The best shape of cluster for the extended Hubbard model on the fluorite net at n = 8/9

Spin-½ electrons move on an infinite three-dimensional lattice with sites A, B and C in each cell. Each cell's bonds, with the far end's cell offset in brackets, are A–B, A–C, A–C(1,0,0), B–A(1,0,0), A–C(0,1,0), B–A(0,1,0), A–C(0,0,1), B–A(0,0,1). Coordination numbers are 8 for A, and 4 for B and C.

  H = Σ_bonds [−t T_ij + V n_i n_j] + Σ_sites U d_i,

with T_ij = Σ_σ (c†_iσ c_jσ + h.c.), n_i = n_i↑ + n_i↓ and d_i = n_i↑ n_i↓. Here t = 1, V = 1 and U = 12. There are n = 8/9 electrons per site, or 8/3 per cell, and e is the ground-state energy per site.

Which of these clusters of seven sites gives the highest lower bound on e? Sites are named by position, so B100 is site B of cell (1,0,0).
  (a) A000 B000 A001 B001 A010 A011 A100
  (b) A010 B010 A011 A100 B100 A101 C110
  (c) A011 B011 B101 B110 A111 C112 C121
  (d) B001 B010 A011 B011 C011 C012 C021
  (e) A000 B000 A001 C001 A010 C100 C110
  (f) A010 B010 A011 C011 A100 C110 C111
  (g) A001 B001 B010 A011 C011 A110 C111
  (h) A000 B000 A001 C001 A010 A100 C110
  (i) A000 B000 A001 C001 A010 C010 C011

Bounds are rounded outwards (lower ones down, upper ones up). Gaps come from the printed numbers.

Averaging a ground state over the lattice's symmetries keeps its energy and gives equivalent terms equal means. The equivalent sites are B ~ C. So if a cluster operator h has the same total coefficient, for each type of term, as one cell of H − μ Σ n_i, then 3e − (8/3)μ = ⟨h⟩, which is at least the lowest level λ of h over all sectors of particle number and Sᶻ. Each bound has its own best μ, and a cluster's means refer to a mixture of the lowest states of h with the right density. A cell has eight bonds, so with the sites numbered as listed, equal weights are:
cluster | bonds | shape | weight of a bond | of a site (A, B)
(a) | 12 23 25 27 34 46 | tree | 4/3 | 1/5, 1
(b) | 12 17 23 45 47 56 | path | 4/3 | 1/4, 2/3
(c) | 12 25 35 45 56 57 | tree | 4/3 | 1/2, 2/5
(d) | 13 23 34 35 36 37 | star | 4/3 | 1, 1/3
(e) | 12 14 16 23 25 34 57 | 4-ring, three dangling sites | 8/7 | 1/3, 1/2
(f) | 12 14 16 23 34 37 56 | 4-ring, three dangling sites | 8/7 | 1/3, 1/2
(g) | 12 15 24 34 36 45 47 67 | two 4-rings | 1 | 1/3, 1/2
(h) | 12 14 23 25 26 34 57 67 | two 4-rings | 1 | 1/4, 2/3
(i) | 12 14 16 23 25 34 37 56 57 | three 4-rings | 8/9 | 1/3, 1/2

Upper bounds come from trial states. Uncorrelated sites, filled at random so as to minimize just the on-site terms, have energy 512/243. A Hartree–Fock state (local spins up to 0.45, a net spin of 0.22 per site) gives e ≤ 1.2202. Separate rods holding 2/3 of the bonds, in matrix-product states of bond dimension 50, give e ≤ 1.3445. A gap is the distance from a lower bound to 1.2202, relative to the energy 512/243 − 1.2202 ≈ 0.8868 gained over the uncorrelated sites.

Each bound is at its best μ. N lists the particle numbers in one optimal mixture, with uncertified probabilities.
cluster | equal weights | optimized weights | gap | N | seconds
(a) | −0.0087 | 0.4170 | 91% | 3 (0.16), 4 (0.43), 5 (0.24), 6 (0.16), 7 (0.01) | 3
(b) | −0.4359 | −0.1826 | 158% | 5 (0.22), 6 (0.78) | 1
(c) | −0.2096 | 0.3576 | 97% | 6 (0.65), 7 (0.35) | 1
(d) | 0.4326 | 0.4326 | 89% | 6 (0.18), 7 (0.82) | 0.8
(e) | 0.0074 | 0.3488 | 98% | 5 (0.157), 6 (0.748), 7 (0.094), others (0.001) | 3
(f) | −0.1218 | 0.2556 | 109% | 5 (0.09), 6 (0.87), 7 (0.04) | 2
(g) | 0.1001 | 0.3583 | 97% | 5 (0.04), 6 (0.96) | 1
(h) | 0.3276 | 0.5036 | 81% | 5 (0.88), 7 (0.12) | 1
(i) | 0.4737 | 0.5383 | 77% | 5 (0.06), 6 (0.92), 7 (0.02) | 1

Cluster (i) is best either way. Reweighting helps (c) most, by 0.5672.

The weights of (b), at μ = 7.42, round to
  h = −3.23(T_12 + T_45)/2 − 4.17(T_17 + T_47)/2 − 0.6(T_23 + T_56)/2 + 10.75(d_1 + d_4)/2 + 1.25(d_3 + d_6)/2 + 10.71(d_2 + d_5)/2 + 13.29 d_7 + 0.74(n_1 n_2 + n_4 n_5)/2 + 4.84(n_1 n_7 + n_4 n_7)/2 + 2.42(n_2 n_3 + n_5 n_6)/2 − 5.16(n_1 + n_4)/2 − 2.26(n_3 + n_6)/2 − 6.23(n_2 + n_5)/2 − 8.61 n_7.
With 0, 1, 2, … electrons the lowest levels are about 0.00, −9.87, −14.43, −18.04, −19.99, −20.333, −20.334, −19.93, −19.25, −17.98, −13.83, −8.18, −1.35, 7.87, 23.48. The proved minimum gives e ≥ [−20.3345 + 7.42 × 8/3]/3 ≥ −0.1827. Keeping more decimals of the minimum gives −0.1826.

The weights of (h), at μ = 9.36, round to
  h = −5.94(T_12 + T_23 + T_25 + T_26)/4 − 2.06(T_14 + T_34 + T_57 + T_67)/4 + 12(d_1 + d_3 + d_5 + d_6)/4 + 20.99 d_2 + 3.01(d_4 + d_7)/2 + 9.45(n_1 n_2 + n_2 n_3 + n_2 n_5 + n_2 n_6)/4 − 1.45(n_1 n_4 + n_3 n_4 + n_5 n_7 + n_6 n_7)/4 − 9.36(n_1 + n_3 + n_5 + n_6)/4 − 17.49 n_2 − 1.23(n_4 + n_7)/2.
The levels are about 0.00, −18.05, −21.18, −22.24, −23.15, −23.449, −23.417, −23.451, −23.17, −22.47, −20.75, −18.89, −17.19, −11.04, 11.84. The proved minimum gives e ≥ [−23.4512 + 9.36 × 8/3]/3 ≥ 0.5029. A separate certificate, not shown, has less rounded coefficients, and its own minimum over all particle numbers gives 0.5036.

For (i), at μ = 8.19, h is the sum over rows of the coefficient times the average of the operators.
operators | equal share | mean at equal shares (uncertified) | optimized coefficient, rounded
T_ij, total −8:
  T_12, T_23, T_25 | 1/3 | 0.61 | −3.73
  T_14, T_16, T_34, T_37, T_56, T_57 | 2/3 | 0.79 | −4.27
d_i on B and C, total 24:
  d_2 | 1/4 | 0.08 | 15.49
  d_4, d_6, d_7 | 3/4 | 0.10 | 8.51
n_i n_j, total 8:
  n_1 n_2, n_2 n_3, n_2 n_5 | 1/3 | 0.58 | 8.85
  n_1 n_4, n_1 n_6, n_3 n_4, n_3 n_7, n_5 n_6, n_5 n_7 | 2/3 | 0.58 | −0.85
n_i on B and C, total −16.38:
  n_2 | 1/4 | 0.99 | −13.17
  n_4, n_6, n_7 | 3/4 | 1.02 | −3.21
The terms that leave no choice add 12(d_1 + d_3 + d_5)/3 − 8.19(n_1 + n_3 + n_5)/3.
The levels are about 0.00, −13.60, −16.55, −17.88, −19.26, −20.225, −20.225, −20.226, −18.64, −16.79, −14.82, −11.59, −8.77, −1.50, 18.86. The proved minimum gives e ≥ [−20.2260 + 8.19 × 8/3]/3 = 0.5380. A separate certificate with less rounded coefficients gives 0.5383. Equal weights let ⟨T_14⟩ exceed ⟨T_12⟩ by 0.18, and the optimum brings both to about 0.71.

The gap 0.6819 of (i) splits among the terms of H by the difference of their uncertified means:
term | coefficient per site | mean in the bound | in the best trial state | part of the gap
T_ij | −8/3 | 0.7141 | 0.3724 | 0.9112
d_i on A | 4 | 0.0308 | 0.0279 | −0.0116
d_i on B and C | 8 | 0.0988 | 0.0661 | −0.2616
n_i n_j | 8/3 | 0.5734 | 0.5899 | 0.0440
These approximate parts add up to 0.6820.

Two shapes can share H, each adding its own λ. Pairing (i) with (d) gives 0.5408 and with (h) 0.5387, and pairing it with (a), (b), (c), (e), (f) or (g) gains nothing at this precision.

Result: 0.5408 ≤ e ≤ 1.2202, a gap of 77%. The lower bound comes from pairing (i) with (d), by a separate certificate that is not shown.

With U and V set to zero, the optimized bounds become (a) −2.6667, (b) −3.4515, (c) −2.3852, (d) −2.1774, (e) −2.6667, (f) −2.6667, (g) −2.5142, (h) −2.5142 and (i) −2.6667, so now (d) is best.